A waveguide of width 3 with four bulges

x | 0 | 1 | 7 | 11 | 12 | 14 | 16 | 19 | 22 | 28 | 34 | 35 | 37
ceiling | 3 | 1 | 2 | 5 | 6 | 5 | 6 | 5 | 6 | 4 | 5 | 2 | 3
floor | 0 | 0 | 0 | 0 | 0 | 0 | 0 | 0 | 0 | 0 | 0 | 0 | 0

Two hard walls run straight between these heights, and level beyond them. Bound the eigenvalues λₙ of −∇² below the continuum.

Bounds are rounded outwards (lower ones down, upper ones up), and all levels with the potential V are rounded down. Gaps and percentages come from the printed numbers, and those over 300% keep two significant digits.

The continuum's edge is π²/9 = 1.096623. A cross-section of width w costs at least V = π²/w², so the lowest level of −f″ + Vf is a lower bound. Trial states f(x) times the local transverse ground state instead see W = V + (π²(a² + ab + b²)/3 + (a − b)²/4)/w², where a and b are the floor's and ceiling's slopes. So every level of −f″ + Wf is an upper bound (Born–Huang).

x | w | a, b | Ww²
0 to 1 | 3 to 1 | 0, −2 | 7π²/3 + 1 = 24.03
1 to 7 | 1 to 2 | 0, 1/6 | 109π²/108 + 1/144 = 9.968
7 to 11 | 2 to 5 | 0, 3/4 | 19π²/16 + 9/64 = 11.86
11 to 12 | 5 to 6 | 0, 1 | 4π²/3 + 1/4 = 13.41
12 to 14 | 6 to 5 | 0, −1/2 | 13π²/12 + 1/16 = 10.75
14 to 16 | 5 to 6 | 0, 1/2 | 13π²/12 + 1/16 = 10.75
16 to 19 | 6 to 5 | 0, −1/3 | 28π²/27 + 1/36 = 10.26
19 to 22 | 5 to 6 | 0, 1/3 | 28π²/27 + 1/36 = 10.26
22 to 28 | 6 to 4 | 0, −1/3 | 28π²/27 + 1/36 = 10.26
28 to 34 | 4 to 5 | 0, 1/6 | 109π²/108 + 1/144 = 9.968
34 to 35 | 5 to 2 | 0, −3 | 4π² + 9/4 = 41.73
35 to 37 | 2 to 3 | 0, 1/2 | 13π²/12 + 1/16 = 10.75

At the energy edge − κ², the solution that decays on the left starts with f′/f = κ. By Sturm, a level lies lower exactly if f has a node or ends with f′/f < −κ. In unit steps, integrate with each step's least V at κ = 0.88, and with its largest W at κ = 0.83. The integration carries unrounded values.

to x | w there | least V | f′/f | largest W | f′/f
1 | 1 | 1.097 | 0.880 | 24.029 | 4.9
2 | 7/6 | 7.251 | 2.619 | 9.968 | 3.095
3 | 4/3 | 5.552 | 2.290 | 7.323 | 2.632
4 | 3/2 | 4.386 | 2.021 | 5.607 | 2.284
5 | 5/3 | 3.553 | 1.803 | 4.430 | 2.010
6 | 11/6 | 2.936 | 1.624 | 3.588 | 1.789
7 | 2 | 2.467 | 1.473 | 2.966 | 1.607
8 | 11/4 | 1.305 | 1.046 | 2.965 | 1.600
9 | 7/2 | 0.806 | 0.769 | 1.568 | 1.127
10 | 17/4 | 0.546 | 0.570 | 0.968 | 0.819
11 | 5 | 0.395 | 0.412 | 0.657 | 0.597
12 | 6 | 0.274 | 0.256 | 0.536 | 0.458
13 | 11/2 | 0.274 | 0.164 | 0.356 | 0.276
14 | 5 | 0.326 | 0.145 | 0.430 | 0.234
15 | 11/2 | 0.326 | 0.130 | 0.430 | 0.208
16 | 6 | 0.274 | 0.072 | 0.356 | 0.128
17 | 17/3 | 0.274 | 0.021 | 0.320 | 0.033
18 | 16/3 | 0.307 | 0.006 | 0.361 | −0.014
19 | 5 | 0.347 | 0.030 | 0.411 | −0.012
20 | 16/3 | 0.347 | 0.053 | 0.411 | −0.009
21 | 17/3 | 0.307 | 0.037 | 0.361 | −0.057
22 | 6 | 0.274 | −0.012 | 0.320 | −0.157
23 | 17/3 | 0.274 | −0.062 | 0.320 | −0.296
24 | 16/3 | 0.307 | −0.081 | 0.361 | −0.492
25 | 5 | 0.347 | −0.062 | 0.411 | −0.961
26 | 14/3 | 0.395 | 0.009 | 0.471 | −15.4
27 | 13/3 | 0.453 | 0.134 | 0.547 | node
28 | 4 | 0.526 | 0.288 | 0.641 | –
29 | 25/6 | 0.568 | 0.407 | 0.623 | –
30 | 13/3 | 0.526 | 0.433 | 0.574 | –
31 | 9/2 | 0.487 | 0.418 | 0.531 | –
32 | 14/3 | 0.453 | 0.388 | 0.492 | –
33 | 29/6 | 0.422 | 0.353 | 0.458 | –
34 | 5 | 0.395 | 0.315 | 0.427 | –
35 | 2 | 0.395 | 0.295 | 10.432 | –
36 | 5/2 | 1.579 | 0.990 | 2.689 | –
37 | 3 | 1.097 | 0.898 | 1.721 | –

The first ends above −0.88 with no node, so no level is below 0.3222. The second has a node, so λ₁ ≤ 0.4078. These and finer steps give these levels, where with V only the first is a bound:

step | levels with V | with W
1 | 0.3322, 0.4043, 0.5188, 0.5708, 0.6852, 0.8332, 0.9774 | 0.3991, 0.4918, 0.6215, 0.6935, 0.8254, 1.0077
1/4 | 0.3494, 0.4243, 0.5440, 0.5989, 0.7167, 0.8752, 1.0281 | 0.3800, 0.4666, 0.5928, 0.6598, 0.7856, 0.9620
1/32 | 0.3546, 0.4306, 0.5518, 0.6078, 0.7267, 0.8880, 1.0441 | 0.3746, 0.4598, 0.5849, 0.6512, 0.7757, 0.9501

Cutting off a lead 1.5 widths down with a Robin wall of coefficient κ leaves a tail that costs at least its threshold minus κ². So λₙ is at least the smaller of that and the cut region's n-th level, which finite elements bound by Lehmann–Goerisch. The same functions, with tails that decay at the rate κ, give upper bounds. Binding is the edge minus the upper bound.

n | κ | lower | upper | binding/edge | gap/binding
1 | 0.8549 | 0.365496 | 0.365497 | 66.7% | 0.00014%
2 | 0.8061 | 0.446578 | 0.446580 | 59.3% | 0.00031%
3 | 0.7239 | 0.572454 | 0.572456 | 47.8% | 0.00038%
4 | 0.6783 | 0.636400 | 0.636402 | 42.0% | 0.00043%
5 | 0.5815 | 0.758317 | 0.758319 | 30.8% | 0.00059%
6 | 0.4128 | 0.926178 | 0.926181 | 15.5% | 0.0018%
7 | 0.05751 | 1.093301 | 1.093311 | 0.30% | 0.30%

Neumann cuts at x = 0 and 37 leave level 8 at or above 1.264, so exactly seven levels lie below the edge. Of the binding energies of the first seven, in steps of 1/32, V gives 101%, 102%, 104%, 106%, 109%, 122% and 1600%, and W gives 99%, 98%, 98%, 97%, 95%, 86% and nothing.